Ground state of 21 particles with the Yukawa repulsion exp(−2r)/r on a ring torus

21 identical classical particles lie on the torus (ρ − 2)² + z² = 1 (ρ is the distance from the z axis). Each of the 210 pairs adds v = exp(−2r)/r, with r the straight-line distance. Enclose the lowest energy E₀ over all configurations.

Bounds are rounded outwards (lower ones down, upper ones up). Gaps come from the printed bounds.

The tangent in r² at r = 4.35 gives v ≥ 0.00022402 − 9.8155×10⁻⁶r² (rounded outwards). All points lie in a ball of squared radius 9, so Σ_pairs r² ≤ 3969, and E₀ ≥ 0.008. A regular 21-gon at ρ = 3 has the distances 0.894, 1.769, 2.603, 3.38, 4.081, 4.691, 5.196, 5.585, 5.85, 5.983. Unrounded, they give v = 0.187, 0.0165, 0.00211, 0.000343, 6.99×10⁻⁵, 1.80×10⁻⁵, 5.90×10⁻⁶, 2.52×10⁻⁶, 1.42×10⁻⁶, 1.06×10⁻⁶, so E₀ ≤ 4.33.

The best of 600 numerical descents (point group C2), with its particles grouped by place on the meridian, and with distances and energies from the unrounded positions:
particles | ρ | z | azimuths φ (°) | nearest r | Σv within
1 | 1 | 0 | 342 | 1.763 | 0
4 | 1.72 to 1.9 | 0.96 to 1 | 44 110 178 253 | 1.66 to 1.78 | 0.024
1 | 2.337 | 0.942 | 317 | 1.669 | 0
5 | 2.77 to 2.97 | 0.25 to 0.64 | 0 77 145 214 285 | 1.66 to 1.78 | 0.002
5 | 2.77 to 2.97 | −0.64 to −0.25 | 40 111 180 248 325 | 1.66 to 1.78 | 0.002
1 | 2.337 | −0.942 | 7 | 1.669 | 0
4 | 1.72 to 1.9 | −1 to −0.96 | 71 147 215 281 | 1.66 to 1.78 | 0.024
Pairs between rows add 0.708. The total, verified and rounded up, gives E₀ ≤ 0.760.

Let K(x, x′) = Σ_m K_m(s, s′) cos m(φ − φ′), s being the place on the meridian. If each K_m is a positive semidefinite form in a few functions of s, then Σ_ij K, with i = j included, is a sum of squares. Subtracting it and sharing the one-body terms among the pairs gives E₀ ≥ 210 min [v − 2K(x, x′) + W(x) + W(x′)] with W = −K(x, x)/20. With functions adapted to the trial configuration above, a semidefinite program picks K at sampled positions, and the minimum is then bounded rigorously on small cells that cover all positions. Its dual, the relaxed optimum, is a pair distribution that no configuration need have. The table gives its (uncertified) particle count and mean z in zones cut midway between the rows above, omitting zones with under 0.01 and merging neighbours whose means nearly coincide. Gaps are relative to 21a|v′(a)| = 1.67, with a = 1.74 the median nearest distance.
functions for m = 0, 1, … | relaxed optimum | lower bound | gap | seconds
4 2 1 1 | 0.04 at −0.01, 3.45 at 0.98, 0.32 at 0.93, 12.95 at 0.03, 0.46 at −0.94, 3.78 at −0.99 | 0.229 | 32% | 7.4
6 3 3 2 1 | 0.06 at −0.24, 3.12 at 0.89, 0.5 at 0.95, 7.25 at 0.34, 6.25 at −0.38, 1.05 at −0.96, 2.77 at −0.87 | 0.446 | 19% | 6.9
7 5 5 4 3 2 1 1 | 0.31 at 0.02, 3.65 at 0.9, 1.33 at 0.94, 5.58 at 0.45, 4.88 at −0.49, 1.98 at −0.92, 3.27 at −0.88 | 0.701 | 3.5% | 7.8
10 9 7 7 5 5 4 3 2 1 1 | 0.71 at −0.02, 3.11 at 0.89, 2.39 at 0.93, 4.98 at 0.34, 4.68 at −0.42, 2.01 at −0.94, 3.12 at −0.9 | 0.740 | 1.2% | 11
12 11 11 11 9 9 7 6 5 4 3 3 2 1 1 | 0.33 at ≈0, 4.02 at 0.91, 1.13 at 0.94, 5.24 at 0.42, 5.12 at −0.43, 1 at −0.93, 4.16 at −0.91 | 0.746 | 0.84% | 20

Of the best kernel's gap of 0.014 (with shares from unrounded values), 29% is the trial's Σ_ij K, led by m = 1 (5%), m = 9 (4%), m = 8 (4%) and m = 2 (4%). Passing from sampled positions to whole cells loses 10%, and the rest is pairs above the minimum.

In all, 0.746 ≤ E₀ ≤ 0.760, a gap of 0.84% against the tangent's 45%.